Stacking of close-packed layers, with J₁, J₂, J₃, J₅ and K

An infinite stack of close-packed layers has each layer in position A, B or C, unlike the one below. Let σᵢ = +1 if the step to layer i is A→B, B→C or C→A, and −1 otherwise. The energy is the sum over i of w = −J₁σᵢ₋₁σᵢ − J₂σᵢ₋₂σᵢ − J₃σᵢ₋₃σᵢ − J₅σᵢ₋₅σᵢ − Kσᵢ₋₃σᵢ₋₂σᵢ₋₁σᵢ. Bound the least energy per layer, E₀, over all sequences, for (J₁, J₂, J₃, J₅, K) = (2, 3, −1, −1, −1), (−1, −1, 1, 2, −1) and (−1, −1, −1, 1, −2).

Call a layer h if its two neighbours have the same position, and c otherwise. Then σ changes sign exactly at the h layers, so the letters fix every term. A sequence is a walk v → v′ on 16 states, the last four symbols, and w(x) is the cost of appending x. For any function u, u(v′) − u(v) telescopes, so E₀ ≥ min [w + u(v′) − u(v)] over all steps. Any cycle's mean cost is an upper bound, and the best u reaches the minimum mean cycle.

For (2, 3, −1, −1, −1), no step is cheaper than appending c to cchc, so E₀ ≥ −2 − 3 − 1 − 1 − 1 = −8. Let fₖ(v) = min [w + fₖ₋₁(v′)], with f₀ = 0, be the least cost of k steps from v.

v | w(c) | w(h) | f₁ | f₂ | f₃ | f₄ | f₅
cccc | −2 | 2 | −2 | −4 | −6 | −10 | −14
ccch | 0 | 0 | 0 | −8 | −12 | −16 | −18
cchc | −8 | 8 | −8 | −12 | −16 | −18 | −20
cchh | 2 | −2 | −2 | −4 | −10 | −12 | −16
chcc | −4 | 4 | −4 | −8 | −10 | −12 | −14
chch | 2 | −2 | −2 | −4 | −8 | −12 | −14
chhc | −6 | 6 | −6 | −8 | −12 | −14 | −16
chhh | 0 | 0 | 0 | −8 | −10 | −14 | −16
hccc | −4 | 4 | −4 | −6 | −8 | −10 | −14
hcch | 2 | −2 | −2 | −6 | −10 | −14 | −16
hchc | −6 | 6 | −6 | −10 | −14 | −16 | −18
hchh | 0 | 0 | 0 | −6 | −8 | −12 | −14
hhcc | −2 | 2 | −2 | −6 | −8 | −10 | −12
hhch | 0 | 0 | 0 | −6 | −10 | −14 | −16
hhhc | −8 | 8 | −8 | −10 | −14 | −16 | −18
hhhh | 2 | −2 | −2 | −6 | −8 | −12 | −14

Cutting the walk into free pieces of k steps gives E₀ ≥ min fₖ/k = −8, −6, −16/3, −9/2, −4. Karp's algorithm finds the cycle (cccch) = 10H, which gives E₀ ≤ −14/5, leaving gaps of 76%, 47%, 37%, 25%, 18%. Gaps are relative to the full range of the energy per layer, from the minimum to the maximum mean cycle, 34/5. Take u = min [fₖ + (14/5)k] over k = 0 to 5. Then no excess Δ = w + u(v′) − u(v) + 14/5 is negative:

v | u | Δ(c) | Δ(h)
cccc | 0 | 4/5 | 0
ccch | −24/5 | 0 | 28/5
cchc | −38/5 | 0 | 88/5
cchh | −2 | 16/5 | 0
chcc | −12/5 | 0 | 32/5
chch | −4/5 | 0 | 4/5
chhc | −18/5 | 0 | 48/5
chhh | −14/5 | 0 | 24/5
hccc | −6/5 | 0 | 16/5
hcch | −14/5 | 0 | 8/5
hchc | −28/5 | 0 | 68/5
hchh | −4/5 | 0 | 4/5
hhcc | −2/5 | 0 | 12/5
hhch | −14/5 | 0 | 24/5
hhhc | −28/5 | 0 | 68/5
hhhh | −4/5 | 0 | 4/5

Δ vanishes along ccch → cchc → chcc → hccc → cccc → ccch, which repeats (cccch), the polytype 10H with layers ABCABCBACB, so E₀ = (J₃ + 5J₅ − 3J₁ − J₂ − K)/5 = −14/5. No other cycle ties. A cheapest fault, …(cccch) ccccch (cccch)…, pays 4/5 on cccc → cccc. Now vary J₂ alone. As E₀ is concave, certificates at the crossings and limits (not shown) prove the whole table.

a ground state | E₀ | range
(ch) = 4H | 1 + J₂ | J₂ ≤ −4
(cch) = 6H | (J₂ − 5)/3 | −4 ≤ J₂ ≤ −1
(cccch) = 10H | (−11 − J₂)/5 | −1 ≤ J₂ ≤ 4
(c) = 3C | 1 − J₂ | J₂ ≥ 4

For (−1, −1, 1, 2, −1), no step is cheaper than appending h to ccch, so E₀ ≥ −1 + 1 − 1 − 2 − 1 = −4.

v | w(c) | w(h) | f₁ | f₂ | f₃ | f₄
cccc | 0 | 0 | 0 | −4 | −8 | −8
ccch | 4 | −4 | −4 | −8 | −8 | −12
cchc | 4 | −4 | −4 | −4 | −4 | −8
cchh | −4 | 4 | −4 | −4 | −8 | −8
chcc | 4 | −4 | −4 | −4 | −8 | −8
chch | 0 | 0 | 0 | 0 | −4 | −4
chhc | 0 | 0 | 0 | −4 | −4 | −8
chhh | 0 | 0 | 0 | −4 | −8 | −12
hccc | 4 | −4 | −4 | −8 | −12 | −12
hcch | 0 | 0 | 0 | −4 | −4 | −8
hchc | 0 | 0 | 0 | −4 | −4 | −8
hchh | 0 | 0 | 0 | 0 | −4 | −8
hhcc | 0 | 0 | 0 | −4 | −8 | −12
hhch | 4 | −4 | −4 | −4 | −4 | −8
hhhc | 4 | −4 | −4 | −8 | −8 | −8
hhhh | −4 | 4 | −4 | −8 | −12 | −12

So E₀ ≥ min fₖ/k = −4, −4, −4, −3. Karp's algorithm finds the cycle (ccchh) = 5H, which gives E₀ ≤ −12/5, leaving gaps of 25%, 25%, 25%, 9.4%. Gaps are relative to the full range, 32/5. Take u = min [fₖ + (12/5)k] over k = 0 to 4. Then no excess Δ = w + u(v′) − u(v) + 12/5 is negative:

v | u | Δ(c) | Δ(h)
cccc | −4/5 | 12/5 | 0
ccch | −16/5 | 8 | 0
cchc | −8/5 | 32/5 | 0
cchh | −8/5 | 0 | 28/5
chcc | −8/5 | 16/5 | 0
chch | 0 | 12/5 | 12/5
chhc | 0 | 0 | 4/5
chhh | −12/5 | 8/5 | 0
hccc | −24/5 | 52/5 | 0
hcch | 0 | 4/5 | 4/5
hchc | 0 | 4/5 | 12/5
hchh | 0 | 12/5 | 0
hhcc | −12/5 | 0 | 24/5
hhch | −8/5 | 8 | 0
hhhc | −16/5 | 36/5 | 0
hhhh | −24/5 | 0 | 32/5

Δ vanishes along cchh → chhc → hhcc → hccc → ccch → cchh, which repeats (ccchh), the polytype 5H with layers ABCAB, so E₀ = (3K − J₁ − J₂ − J₃ − 5J₅)/5 = −12/5. The only other such cycle, (chhhh) = 15R, shares no state with it, so there is no residual entropy. Now vary K alone.

a ground state | E₀ | range
(cchh) = 12R | K | K ≤ −9/2
(ccchh) = 5H | (3K − 9)/5 | −9/2 ≤ K ≤ −1
(chhhh) = 15R | (−13 − K)/5 | −1 ≤ K ≤ 2
(c) = 3C | −1 − K | K ≥ 2

For (−1, −1, −1, 1, −2), no step is cheaper than appending h to chcc, so E₀ ≥ −1 − 1 − 1 − 1 − 2 = −6.

v | w(c) | w(h) | f₁ | f₂ | f₃ | f₄ | f₅
cccc | 4 | −4 | −4 | −6 | −8 | −10 | −14
ccch | 2 | −2 | −2 | −4 | −6 | −10 | −10
cchc | 0 | 0 | 0 | −6 | −6 | −8 | −12
cchh | −2 | 2 | −2 | −4 | −8 | −8 | −10
chcc | 6 | −6 | −6 | −6 | −8 | −12 | −14
chch | 0 | 0 | 0 | −2 | −8 | −8 | −10
chhc | −2 | 2 | −2 | −6 | −6 | −8 | −12
chhh | 0 | 0 | 0 | −2 | −4 | −6 | −6
hccc | 6 | −6 | −6 | −8 | −10 | −12 | −16
hcch | 0 | 0 | 0 | −2 | −6 | −8 | −8
hchc | −2 | 2 | −2 | −8 | −8 | −10 | −14
hchh | 0 | 0 | 0 | −2 | −6 | −6 | −8
hhcc | 4 | −4 | −4 | −4 | −6 | −10 | −12
hhch | 2 | −2 | −2 | −2 | −6 | −8 | −8
hhhc | 0 | 0 | 0 | −4 | −4 | −6 | −10
hhhh | −2 | 2 | −2 | −2 | −6 | −6 | −8

So E₀ ≥ min fₖ/k = −6, −4, −10/3, −3, −16/5. Karp's algorithm finds the cycle (cch) = 6H, which gives E₀ ≤ −2, leaving gaps of 67%, 33%, 22%, 17%, 20%. Gaps are relative to the full range, 6. Take u = min [fₖ + 2k] over k = 0 to 5. Then no excess Δ = w + u(v′) − u(v) + 2 is negative:

v | u | Δ(c) | Δ(h)
cccc | −4 | 6 | 0
ccch | −2 | 4 | 0
cchc | −2 | 0 | 2
cchh | −2 | 0 | 6
chcc | −4 | 6 | 0
chch | −2 | 0 | 4
chhc | −2 | 0 | 6
chhh | 0 | 2 | 2
hccc | −6 | 10 | 0
hcch | 0 | 0 | 0
hchc | −4 | 0 | 6
hchh | 0 | 0 | 2
hhcc | −2 | 2 | 0
hhch | 0 | 0 | 0
hhhc | 0 | 0 | 2
hhhh | 0 | 0 | 4

Δ vanishes along hcch → cchc → chcc → hcch, which repeats (cch), the polytype 6H with layers ABCACB, so E₀ = (J₂ + 3J₃ + K − J₁ − J₅)/3 = −2. Other cycles, such as (cchh) = 12R, have no excess either. In all, 7 steps on 6 states lie on such cycles. The largest eigenvalue of their adjacency matrix is the root 1.2207 of x⁴ − x − 1, whose logarithm, 0.199, is the residual entropy per layer. Now vary J₂ alone.

a ground state | E₀ | range
(ch) = 4H | 2 + J₂ | J₂ ≤ −15/2
(cchch) = 15R | (3J₂ − 5)/5 | −15/2 ≤ J₂ ≤ −5/2
(cch) = 6H | (J₂ − 5)/3 | −5/2 ≤ J₂ ≤ −1
(cchh) = 12R | −2 | −1 ≤ J₂ ≤ 1
(ccchh) = 5H | (−9 − J₂)/5 | 1 ≤ J₂ ≤ 7/2
(h) = 2H | 1 − J₂ | J₂ ≥ 7/2